Closing an energy window from both sides: 10 electrons in 8 orbitals of the molecule C₂H₉N₃ (SMILES CNNCN)

The molecule C₂H₉N₃ (SMILES CNNCN, with its heavy atoms numbered from the left). Bond lengths in Å: N2–N3 1.42; N3–C4 1.46; C4–H12 1.10. We keep 10 electrons in 8 localized RHF/6-31G orbitals, and freeze the other 32. Filled in the mean field: 1 = σ(N2–N3), 2 = σ(N3–C4), 3 = σ(C4–H12), 4 = sp(N2), 5 = sp(N3). Empty: 6 = σ*(N2–N3), 7 = σ*(N3–C4), 8 = σ*(C4–H12).

H = Σ h_pq E_pq + ½ Σ (pq|rs)(E_pq E_rs − δ_qr E_ps), where E_pq = a_p†a_q + b_p†b_q, and a and b annihilate up and down electrons. Our bounds are for this finite model, defined by these rounded integrals, with h_pq = h_qp, (pq|rs) = (qp|rs) = (rs|pq) and all others zero. Repulsion integrals under 15 were replaced by their mean field. All energies are in millihartree.
h11 = −4942, h22 = −4856, h33 = −3578, h44 = −3780, h55 = −4291, h66 = −4066, h77 = −3707, h88 = −2708, h12 = −198, h13 = −20, h14 = −171, h15 = −116, h16 = 266, h17 = −76, h23 = −120, h24 = −48, h25 = −104, h26 = 116, h27 = −433, h28 = −53, h34 = −7, h35 = 93, h37 = 156, h38 = −317, h45 = −6, h46 = −149, h47 = 25, h56 = 72, h57 = −55, h58 = −56, h67 = 4, h68 = 32, h78 = 48
(11|11) = 738, (11|22) = 457, (11|33) = 248, (11|44) = 505, (11|55) = 503, (11|66) = 697, (11|77) = 423, (11|88) = 248, (22|22) = 747, (22|33) = 394, (22|44) = 287, (22|55) = 528, (22|66) = 472, (22|77) = 660, (22|88) = 403, (33|33) = 691, (33|44) = 213, (33|55) = 252, (33|66) = 245, (33|77) = 427, (33|88) = 635, (44|44) = 727, (44|55) = 296, (44|66) = 521, (44|77) = 270, (44|88) = 209, (55|55) = 726, (55|66) = 523, (55|77) = 490, (55|88) = 263, (66|66) = 710, (66|77) = 440, (66|88) = 248, (77|77) = 645, (77|88) = 439, (88|88) = 632
(12|12) = 21, (14|14) = 31, (15|15) = 30, (16|16) = 191, (17|17) = 17, (25|25) = 39, (26|26) = 24, (27|27) = 167, (28|28) = 15, (37|37) = 24, (38|38) = 159, (46|46) = 32, (56|56) = 33, (57|57) = 27, (67|67) = 21, (78|78) = 25
(11|12) = 33, (11|14) = 17, (11|26) = −35, (11|27) = 111, (11|37) = −22, (11|38) = 27, (11|46) = 31, (11|56) = −32, (11|57) = −18, (11|58) = 31, (11|78) = −15, (22|12) = 18, (22|14) = 15, (22|16) = −120, (22|17) = 27, (22|23) = 19, (22|27) = 59, (22|35) = −19, (22|37) = −35, (22|38) = 92, (22|46) = 21, (22|56) = 19, (22|57) = 26, (33|16) = −23, (33|17) = 20, (33|25) = −17, (33|27) = −90, (33|28) = 27, (33|57) = 20, (33|58) = −29, (44|14) = 32, (44|16) = 139, (44|26) = −23, (44|27) = 32, (44|47) = −25, (44|56) = −22, (44|67) = −15, (55|15) = 31, (55|16) = −139, (55|25) = 42, (55|27) = 139, (55|37) = −22, (55|38) = 39, (55|46) = 22, (55|58) = 51, (55|67) = 28, (66|12) = 24, (66|26) = −26, (66|27) = 124, (66|37) = −22, (66|38) = 29, (66|46) = 23, (66|56) = −25, (66|58) = 33, (77|16) = −111, (77|17) = 21, (77|37) = −22, (77|38) = 108, (77|46) = 19, (77|47) = 15, (77|57) = 21, (88|16) = −28, (88|17) = 20, (88|27) = −92, (88|28) = 19, (88|57) = 19, (88|58) = −28
(12|26) = −20, (12|27) = 16, (12|67) = −17, (14|46) = 27, (15|56) = −27, (16|27) = −57, (17|67) = −16, (23|37) = −16, (25|57) = 26, (26|67) = 20, (27|38) = −38, (27|58) = 24, (28|78) = −17, (37|78) = 20

We want a narrow window on the energy E of the lowest singlet. Is the lower bound or the trial state more at fault? The variational 2-RDM (two-electron reduced density matrix) lower bound, or bootstrap, is a semidefinite program. Its unknowns are the one- and two-body moments (expectation values), and it minimizes ⟨H⟩ under conditions that the true state meets. The moments that it finds, the minimizer, need not be those of any state. They can be taken real, and averaged over spin rotations. We start with the sum rules ⟨N⟩ = 10, ⟨E_pq N⟩ = 10⟨E_pq⟩ and ⟨S²⟩ = 0, and with ⟨O†O⟩ ≥ 0 for every O that removes two electrons (the P condition), adds two (Q) or moves one (G). At each step we try further conditions, going on to larger ones, up to a limit, if none gains much. We shortlist them by their results, and from that list keep the cheapest that gains at least nine tenths as much as the best. We then try some larger trial states, and take the smallest that would gain more than that condition did. As if full CI were out of reach, we allow at most 999 coefficients.

For orbital 1, say, α1 = a1†a1, β1 = b1†b1, α1′ = 1 − α1, n1 = E11, m1 = 2 − n1, S1 is its spin, and z1, s1 and d1 project on zero, single and double occupation. A configuration lists the number of electrons in each orbital. The upper bound comes from a cheap configuration-interaction (CI) trial state, here CI in the configurations 22222000, 02222200, 22022002, 20222020, 11222110, 21122011, 21221011, 22220200, 22202200 and 22220020, at −24830.048. Its main configurations, with their weights rounded down, are 22222000 97.3%, 02222200 0.87%, 22022002 0.76%, 20222020 0.61%, 11222110 0.17%, 21122011 0.07%. We start from the minimizer's likeliest configuration, and add others, now and later, in order of their gains in perturbation theory. Numbers are computed in floating point unless they are called proved. Proved bounds are rounded outwards. Unproved energies and gains can be off by 1 in their last digit, as we round them so that they add up. Working uses the printed numbers, an expectation value given without working uses the unrounded moments, and a 0 may be a small number rounded.

Step 1. P, Q and G give −24836.062, which leaves a gap of 6.014. We show a few of the moments, rounded, in units of 10⁻⁴. We mostly pick ones that differ a lot from the trial state's, or that a test below depends on.
moment | meaning | trial state | minimizer
d6 | σ*(N2–N3) doubly occupied | 95 | 122
m3n6 | holes in σ(C4–H12) times electrons in σ*(N2–N3) | 0 | 189
m3n8 | holes in σ(C4–H12) times electrons in σ*(C4–H12) | 314 | 362
n6n8 | electrons in σ*(N2–N3) times electrons in σ*(C4–H12) | 0 | 198
S2·S6 | spin correlation of σ(N3–C4) and σ*(N2–N3) | 1 | 13
E61² | a pair from σ(N2–N3) to σ*(N2–N3) | −1849 | −1989
E87² | a pair from σ*(N3–C4) to σ*(C4–H12) | 0 | 72
Against the trial state, the minimizer changes the terms of H that move no electrons by +12.08. Among the others, it saves most on moving a pair from σ(N2–N3) to σ*(N2–N3) (−2.67), then a pair from σ(N3–C4) to σ*(N3–C4) (−2.34), then a pair from σ(C4–H12) to σ*(C4–H12) (−1.62).
With K = n6 + n7 + n8 electrons excited, ⟨K(K − 1)⟩/⟨K⟩ would be 1 for double excitations alone. It is 1.00 in the trial state and 2.17 in the minimizer, whose excitations come in larger bunches.

Erdahl's T1 condition is ⟨O†O + OO†⟩ ≥ 0 for any sum O of products of three annihilators. The three-body terms cancel. T2 is like T1, but for products of a creator followed by two annihilators. The negative eigenvalues of the whole T1 matrix, over spin orbitals, add up to −813 in those units, with most weight on products of the orbitals 378 (8%), 138 (8%), 368 (7%) and 267 (7%). Those of T2 add up to −4876, led by 6†18 (3%), 6†17 (3%), 6†16 (3%) and 2†38 (2%).

To find the numbered tests, we scan thousands of simple inequalities at the minimizer, and pick a few that it breaks, favouring short ones with a large estimated gain.

(1) The spin of σ(N3–C4) can couple to σ*(N2–N3) only while that holds one electron, and S2·S6 is −¾ in a singlet and ¼ in a triplet. So S2·S6 ≤ ¼ s6.
⟨¼ s6 − S2·S6⟩ = ¼(21) − 13 = −7.75, which is impossible. The trial state gives 3.4.

(2) This tests the amplitude for moving a pair from σ*(N3–C4) to σ*(C4–H12) with the T1 operators u = a3a8b8 and v = a3a7b7, writing (u,v) for ⟨u†v + vu†⟩.
(u,u) = ⟨α3α8β8 + α3′α8′β8′⟩ = ⟨½ m3 + d8 − ½ m3n8⟩ = ½(187) + 88 − ½(362) = 0.5
(v,v) = ⟨α3α7β7 + α3′α7′β7′⟩ = ⟨½ m3 + d7 − ½ m3n7⟩ = ½(187) + 86 − ½(82) = 138.5
(u,v) = ⟨a8†b8†b7a7⟩ = ⟨½ E87²⟩ = ½(72) = 36
For O = 6u − v, (O,O) = 36(0.5) + 138.5 − 12(36) = −275.5, which is impossible. The trial state gives 139. Mixing in 275.5/414.5 ≈ 66% of the trial state would repair it, so alone it can close at most that much of the gap.

Braces limit O to some orbitals. Three sets in braces give the orbitals for each of O's three factors. Doublet or quartet limits O to that spin.
A condition's cost is its number of Lagrange multipliers: one for an equation or inequality, and r(r + 1)/2 for each spin block with r rows, which makes 6304 for P, Q and G. Its least eigenvalue is that of its matrix at the current minimizer, in the moments' units, with a row for each distinct product of operators. Its gain is the rise in the bound when we add it and solve again.
To search for good orbitals for a type of condition, we estimate the gains of many choices, solve with up to three of the most promising, and list the best. Other candidates may just take the orbitals of a numbered test. In all we solve with 11 conditions, and list 7.
condition | cost | least eigenvalue | gain
(2) alone | 1 | – | 0.209
T1 on {3}{7,8}{7,8} | 11 | −8.2 | 0.231
(1) for every choice of orbitals | 56 | – | 0.020
quartet T2 on {2,3,5,8} | 300 | −11 | 0.462
quartet T1 on {1,2,3,5,6,7,8} | 630 | −11 | 0.304
T1 on {3,8}{5,7,8}{1,2,3,5,7} | 925 | −11 | 0.645
doublet T2 on {1,2,6,7}†{6,7}{1,2,6} | 990 | −25 | 0.335
We keep T1 on {3,8}{5,7,8}{1,2,3,5,7}, and the gap falls to 5.369.

We can also lower the upper bound. The trial state has 13 coefficients, one for each spin-adapted configuration, and we try some with more.
trial state | coefficients | fall in energy
the same CI with 00222220, 02022202, 20022022, 22022020, 12212200, 20222200, 11222020 and 11222200 added | 21 | 1.712
CI with no singly occupied orbital (DOCI) | 56 | −5.347
multireference CISD (up to two electrons moved from 22222000 or 02222200) | 228 | 2.487
CISDTQ (up to four electrons moved from 22222000) | 901 | 2.966
We move to the same CI with 00222220, 02022202, 20022022, 22022020, 12212200, 20222200, 11222020 and 11222200 added, at −24831.760, and the gap falls to 3.657.

Step 2.
moment | meaning | trial state | minimizer
d6 | σ*(N2–N3) doubly occupied | 105 | 121
m2n7 | holes in σ(N3–C4) times electrons in σ*(N3–C4) | 296 | 345
m3n6 | holes in σ(C4–H12) times electrons in σ*(N2–N3) | 3 | 170
n6n8 | electrons in σ*(N2–N3) times electrons in σ*(C4–H12) | 3 | 176
E72² | a pair from σ(N3–C4) to σ*(N3–C4) | −1617 | −1680
⟨K(K − 1)⟩/⟨K⟩ is 2.01, against 1.03 in the trial state.

The negative eigenvalues of T1 add up to −565, led by 127 (10%), 368 (8%), 267 (7%) and 126 (5%). Those of T2 add up to −3825, led by 6†16 (3%), 6†17 (3%), 6†27 (3%) and 6†18 (3%).

(3) W = 5 S1·S6 − 3 S2·S6 vanishes unless σ*(N2–N3) has an unpaired electron. If only orbital 1 has one too, W ≥ −15/4, and if only 2 has, W ≥ −¾. If both have, W is ½ in the quartet and −4 or 3 in the doublets. So W ≥ −4 s6.
⟨4 s6 + 5 S1·S6 − 3 S2·S6⟩ = 4(20) + 5(−13) − 3(11) = −18, which is impossible. The trial state gives 1.8.

(4) This tests the amplitude for moving two electrons from σ(N2–N3) and σ*(N2–N3) to σ(N3–C4) and σ*(N3–C4) with the T1 operators u = a2b2a7, v = a1a2b6 and w = a5b5a7.
(u,u) = ⟨α2β2α7 + α2′β2′α7′⟩ = ⟨½ n7 + z2 − ½ m2n7⟩ = ½(203) + 77 − ½(345) = 6
(v,v) = ⟨α1α2β6 + α1′α2′β6′⟩ = ⟨½ n6 + ¼ m1m2 − ¼ m1n6 − ¼ m2n6 + ⅓ S1·S2 − ⅓ S1·S6 − ⅓ S2·S6⟩ = ½(261) + ¼(96) − ¼(440) − ¼(127) + ⅓(−11) − ⅓(−13) − ⅓(11) = 9.75
(w,w) = ⟨α5β5α7 + α5′β5′α7′⟩ = ⟨½ n7 + z5 − ½ m5n7⟩ = ½(203) + 13 − ½(43) = 93
(u,v) = ⟨a7†b2†b6a1⟩ = ⟨⅙ E21E76 + ⅓ E71E26⟩ = ⅙(24) + ⅓(22) ≈ 11.3
(u,w) = ⟨a5†b5†b2a2⟩ = ⟨½ E52²⟩ = ½(48) = 24
(v,w) = 0
For O = 5u − 3v − w, (O,O) = 25(6) + 9(9.75) + 93 − 30(11.3) − 10(24) + 6(0) ≈ −248, which is impossible. The trial state gives 137. So alone it can close at most 248/385 ≈ 64% of the gap.

T2′ extends T2 by letting each of its two squares add its own single annihilators, on any of the same orbitals, to O.
We solve with 19 conditions, and list 9. From a long list like this one we also drop some at random, but never the best of all.
condition | cost | least eigenvalue | gain
(4) alone | 1 | – | 0.088
(4) with any coefficients | 6 | −7.5 | 0.099
quartet T2 on {2,3,5,8} | 300 | −3.3 | 0.149
(3) for every choice of orbitals | 336 | – | 0.014
T2′ on {2,6,7}†{6,7}{1,2,6,7} | 1110 | −23 | 0.290
T2′ on {1,2,6,7}†{2,6,7}{1,2,6,7} | 2646 | −29 | 0.439
T1 on {1,2,4,5,6,7} | 2695 | −15 | 0.620
doublet T2 on {1,2,6,7,8}†{1,6,7}{1,2,6,7} | 2850 | −30 | 0.471
T2′ on {1,2,6,7} | 2928 | −29 | 0.463
We keep T1 on {1,2,4,5,6,7}, and the gap falls to 3.037.

trial state | coefficients | fall in energy
the same CI with 12221200, 21122020, 21221020 and 02222020 added | 25 | 0.449
CISDT (up to three electrons moved from 22222000) | 466 | 0.164
CI with at most two singly occupied orbitals | 476 | −5.644
CISDTQ (up to four electrons moved from 22222000) | 901 | 1.254
We move to CISDTQ (up to four electrons moved from 22222000), at −24833.014, and the gap falls to 1.783.

Step 3. The unit is now 10⁻⁵.
moment | meaning | trial state | minimizer
m3n6 | holes in σ(C4–H12) times electrons in σ*(N2–N3) | 45 | 2269
n6n8 | electrons in σ*(N2–N3) times electrons in σ*(C4–H12) | 45 | 2234
S3·S5 | spin correlation of σ(C4–H12) and sp(N3) | −3 | 26
E87n6 | an electron from σ*(N3–C4) to σ*(C4–H12), times electrons in σ*(N2–N3) | −5 | −1040
E72E85 | electrons from σ(N3–C4) to σ*(N3–C4) and from sp(N3) to σ*(C4–H12) | −4374 | −5477
Against the trial state, the minimizer changes the terms of H that move no electrons by +3.70. Among the others, it saves most on moving two electrons from σ(N3–C4) and sp(N3) to σ*(N3–C4) and σ*(C4–H12) (−0.53), then a pair from σ(N3–C4) to σ*(N3–C4) (−0.48), then two electrons from σ(N2–N3) and σ(N3–C4) to σ*(N2–N3) and σ*(N3–C4) (−0.46).
⟨K(K − 1)⟩/⟨K⟩ is 2.08, against 1.04 in the trial state.

The negative eigenvalues of T1 add up to −5766, led by 368 (12%), 127 (10%), 118 (7%) and 366 (7%). Those of T2 add up to −38046, led by 6†18 (6%), 1†36 (3%), 6†16 (3%) and 6†17 (3%).

(5) This tests the amplitude for moving an electron from σ*(N3–C4) to σ*(C4–H12) with the T1 operators u = a3b6a8 and v = a3b6a7.
(u,u) = ⟨α3β6α8 + α3′β6′α8′⟩ = ⟨½ m3 − ¼ m3n6 − ¼ m3n8 + ¼ n6n8 − ⅓ S3·S6 + ⅓ S3·S8 − ⅓ S6·S8⟩ = ½(1852) − ¼(2269) − ¼(3514) + ¼(2234) − ⅓(6) + ⅓(−66) − ⅓(1) ≈ 14.4
(v,v) = ⟨α3β6α7 + α3′β6′α7′⟩ = ⟨½ m3 − ¼ m3n6 − ¼ m3n7 + ¼ n6n7 − ⅓ S3·S6 + ⅓ S3·S7 − ⅓ S6·S7⟩ = ½(1852) − ¼(2269) − ¼(479) + ¼(1137) − ⅓(6) + ⅓(−3) − ⅓(−54) ≈ 538
(u,v) = ⟨−a8†a7α3′ + a8†a7β6⟩ = ⟨−⅙ E87m3 + ⅓ E87n6 − ⅙ E83E37 + ⅙ E67E86⟩ = −⅙(12) + ⅓(−1040) − ⅙(22) + ⅙(436) ≈ −280
For O = 3u + v, (O,O) = 9(14.4) + 538 + 6(−280) ≈ −1012, which is impossible. The trial state gives 997. So alone it can close at most 1012/2009 ≈ 50% of the gap.

(6) The spin of σ(C4–H12) can couple to sp(N3) only while that holds one electron. So S3·S5 ≤ ¼ s5.
⟨¼ s5 − S3·S5⟩ = ¼(66) − 26 = −9.5, which is impossible. The trial state gives 24.4.

We can ask that a few orbitals have a positive reduced density matrix, with only the electron numbers and spins that the other orbitals can complete. Its higher moments are new unknowns, shared with any other condition on those orbitals. A density matrix has a row for each allowed state. Higher moments are chosen to make the least eigenvalue as large as possible, even where kept conditions share them.
We solve with 11 conditions, and list 8.
condition | cost | least eigenvalue | gain
(5) alone | 1 | – | 0.032
(5) with any coefficients | 3 | −106 | 0.036
density matrix of {3,5} | 15 | −12 | 0.021
doublet T2 on {1,2,3,5,6,8}†{3,8}{3,5,8} | 1176 | −63 | 0.121
T2 on {2,5,7,8}†{1,2}{1,6,7} | 1200 | −57 | 0.102
quartet T1 | 1596 | −129 | 0.135
doublet T2 on {1,2,6,7,8}†{1,6,7}{1,2,6,7} | 2850 | −342 | 0.164
quartet T2 on {1,2,3,5,7,8} | 4095 | −164 | 0.446
We keep quartet T2 on {1,2,3,5,7,8}, and the gap falls to 1.337.

trial state | coefficients | fall in energy
the same CI with 00022222, 00221221 and 20020222 added | 904 | 0.005
the same CI with 00022222, 00221221, 20020222, 21002212, 20002222, 02020222 and 02021212 added | 908 | 0.006
The condition gained more, so the trial state stays.

Step 4. The unit is now 10⁻⁴.
moment | meaning | trial state | minimizer
m2m4 | holes in σ(N3–C4) times holes in sp(N2) | 0 | 21
m2n7 | holes in σ(N3–C4) times electrons in σ*(N3–C4) | 313 | 331
m3n6 | holes in σ(C4–H12) times electrons in σ*(N2–N3) | 4 | 70
n6n8 | electrons in σ*(N2–N3) times electrons in σ*(C4–H12) | 4 | 74
E71E62 | electrons from σ(N2–N3) to σ*(N3–C4) and from σ(N3–C4) to σ*(N2–N3) | −374 | −282
⟨K(K − 1)⟩/⟨K⟩ is 1.53, against 1.04 in the trial state.

The negative eigenvalues of T1 add up to −252, led by 238 (9%), 267 (9%), 348 (7%) and 378 (7%). Those of T2 add up to −1430, led by 7†38 (3%), 6†16 (3%), 6†38 (3%) and 6†67 (2%).

(7) An odd number of electrons in σ(N3–C4), sp(N2) and σ*(N3–C4) leaves a net spin. With Y = m2 − m4 − n7 + 1 and T = S2 + S4 + S7, Y + 2Tz is odd, so its square is at least 1, and averaging over rotations gives 3Y² + 4T² ≥ 3.
⟨Y²⟩ = ⟨1 + 3 m2 − m4 − n7 + 2 z2 + 2 z4 + 2 d7 − 2 m2m4 − 2 m2n7 + 2 m4n7⟩ = 10000 + 3(185) − 20 − 197 + 2(73) + 2(6) + 2(80) − 2(21) − 2(331) + 2(15) = 9982
⟨T²⟩ = ⟨¾ s2 + ¾ s4 + ¾ s7 + 2 S2·S4 + 2 S2·S7 + 2 S4·S7⟩ = ¾(38) + ¾(7) + ¾(36) + 2(−1) + 2(−25) + 2(0) = 8.75
⟨3Y² + 4T² − 3⟩ = 3(9982) + 4(8.75) − 30000 = −19, which is impossible. The trial state gives 44. So alone it can close at most 19/63 ≈ 30% of the gap.

We solve with 14 conditions, and list 9.
condition | cost | least eigenvalue | gain
(7) alone | 1 | – | 0.002
density matrix of {2,4,7} | 105 | −0.27 | 0.025
density matrices of {1,2,6,7} and {2,3,4,7} | 1804 | −0.18 | 0.268
doublet T2 on {1,2,6,7,8}†{1,6,7}{1,2,6,7} | 2850 | −6.9 | 0.061
doublet T2 on {1,2,6,7,8}†{2,6,7}{1,5,6,7} | 5050 | −7.7 | 0.074
T2 on {1,2,4,5,6,7}†{1,2,6,7}{1,2,6,7} | 5322 | −4.9 | 0.096
T1 on {1,2,3,4,5,6,7} | 6958 | −3.0 | 0.124
T2 on {1,2,4,5,6,7}†{2,7}{1,4,5,6,7} | 8040 | −5.4 | 0.156
quartet T2 on {1,2,4,5,6}†{1,2,3,4,6,8}{2,3,4,5,6,7,8} | 9180 | −6.9 | 0.279
We keep the density matrices of {1,2,6,7} and {2,3,4,7}, and the gap falls to 1.069.

trial state | coefficients | fall in energy
the same CI with 00022222, 00221221 and 20020222 added | 904 | 0.005
the same CI with 00022222, 00221221, 20020222, 21002212, 20002222, 02020222 and 02021212 added | 908 | 0.006
The condition gained more, so the trial state stays.

Step 5.
moment | meaning | trial state | minimizer
m2n7 | holes in σ(N3–C4) times electrons in σ*(N3–C4) | 313 | 328
m3n6 | holes in σ(C4–H12) times electrons in σ*(N2–N3) | 4 | 84
n6n8 | electrons in σ*(N2–N3) times electrons in σ*(C4–H12) | 4 | 87
E61E72 | electrons from σ(N2–N3) to σ*(N2–N3) and from σ(N3–C4) to σ*(N3–C4) | 864 | 903
E76E87 | electrons from σ*(N2–N3) to σ*(N3–C4) and from σ*(N3–C4) to σ*(C4–H12) | 0 | −20
Against the trial state, the minimizer changes the terms of H that move no electrons by +2.74. Among the others, it saves most on moving two electrons from σ(N2–N3) and σ(N3–C4) to σ*(N2–N3) and σ*(N3–C4) (−0.45), then two electrons from σ(N3–C4) and sp(N3) to σ*(N3–C4) and σ*(C4–H12) (−0.36), then a pair from σ(N3–C4) to σ*(N3–C4) (−0.34).
⟨K(K − 1)⟩/⟨K⟩ is 1.46, against 1.04 in the trial state.

The negative eigenvalues of T1 add up to −184, led by 378 (9%), 567 (9%), 267 (9%) and 278 (8%). Those of T2 add up to −1026, led by 6†16 (3%), 7†38 (3%), 6†38 (3%) and 8†78 (3%).

(8) This tests the amplitude for moving an electron from σ*(N2–N3) to σ*(C4–H12) with the T1 operators u = a2a6a7 and v = a2a7a8.
(u,u) = ⟨α2α6α7 + α2′α6′α7′⟩ = ⟨½ m2 − ¼ m2n6 − ¼ m2n7 + ¼ n6n7 + ⅓ S2·S6 + ⅓ S2·S7 + ⅓ S6·S7⟩ = ½(184) − ¼(49) − ¼(328) + ¼(55) + ⅓(2) + ⅓(−26) + ⅓(−3) = 2.5
(v,v) = ⟨α2α7α8 + α2′α7′α8′⟩ = ⟨½ m2 − ¼ m2n7 − ¼ m2n8 + ¼ n7n8 + ⅓ S2·S7 + ⅓ S2·S8 + ⅓ S7·S8⟩ = ½(184) − ¼(328) − ¼(39) + ¼(41) + ⅓(−26) + ⅓(0) + ⅓(0) ≈ 1.8
(u,v) = ⟨a8†a6α2′ − a8†a6α7⟩ = ⟨⅙ E86m2 − ⅙ E86n7 + ⅙ E82E26 + ⅙ E76E87⟩ = ⅙(−10) − ⅙(14) + ⅙(−4) + ⅙(−20) = −8
For O = u + v, (O,O) = 2.5 + 1.8 + 2(−8) = −11.7, which is impossible. The trial state gives 1.7.

condition | cost | least eigenvalue | gain
(8) alone | 1 | – | 0.014
quartet T1 | 1596 | −6.6 | 0.036
quartet T2 on {1,2,4,5,6}†{1,2,3,4,6,8}{2,3,4,5,6,7,8} | 9180 | −3.7 | 0.116
quartet T2 on {1,2,4,5,6,7,8} | 10878 | −7.1 | 0.224
all of T1 | 15792 | −9.2 | 0.283
doublet T2 on {1,3,5,6,7,8}†{1,2,7,8}{1,5,6,7,8} | 17391 | −10 | 0.093
We keep all of T1, and the gap falls to 0.786.

trial state | coefficients | fall in energy
the same CI with 00022222, 00221221 and 20020222 added | 904 | 0.005
the same CI with 00022222, 00221221, 20020222, 21002212, 20002222, 02020222 and 02021212 added | 908 | 0.006
The condition gained more, so the trial state stays.

We stop here, at our limit of five steps.

These five additions cost 25311. Leaving out each addition in turn would lose 0.000, 0.000, 0.118, 0.192 and 0.283. So T1 on {1,2,4,5,6,7}, for one, could now be dropped. For comparison, with the last trial state, P, Q and G would leave 1.112 with all of T1 at a cost of 15792, or 0.075 with all of T2′ at a cost of 164856.

For the conditions that we kept, the Lagrange multipliers write H as a constant plus terms with nonnegative expectation values (a sum-of-squares certificate, too long to print). Rounding them and the trial state, checking in exact arithmetic and rounding the result outwards proves −24833.801 ≤ E ≤ −24833.013.
Evaluating the certificate in the trial state shows where the remaining gap is, rounded so as to add up: 0.009 in P, 0.087 in Q, 0.341 in G, 0.095 in quartet T2 on {1,2,3,5,7,8}, 0.096 in the density matrices of {1,2,6,7} and {2,3,4,7} and 0.158 in all of T1. The other conditions have under 0.001 each. Full CI, which is affordable here, gives −24833.021, so 0.007 of the gap is the trial state's own error.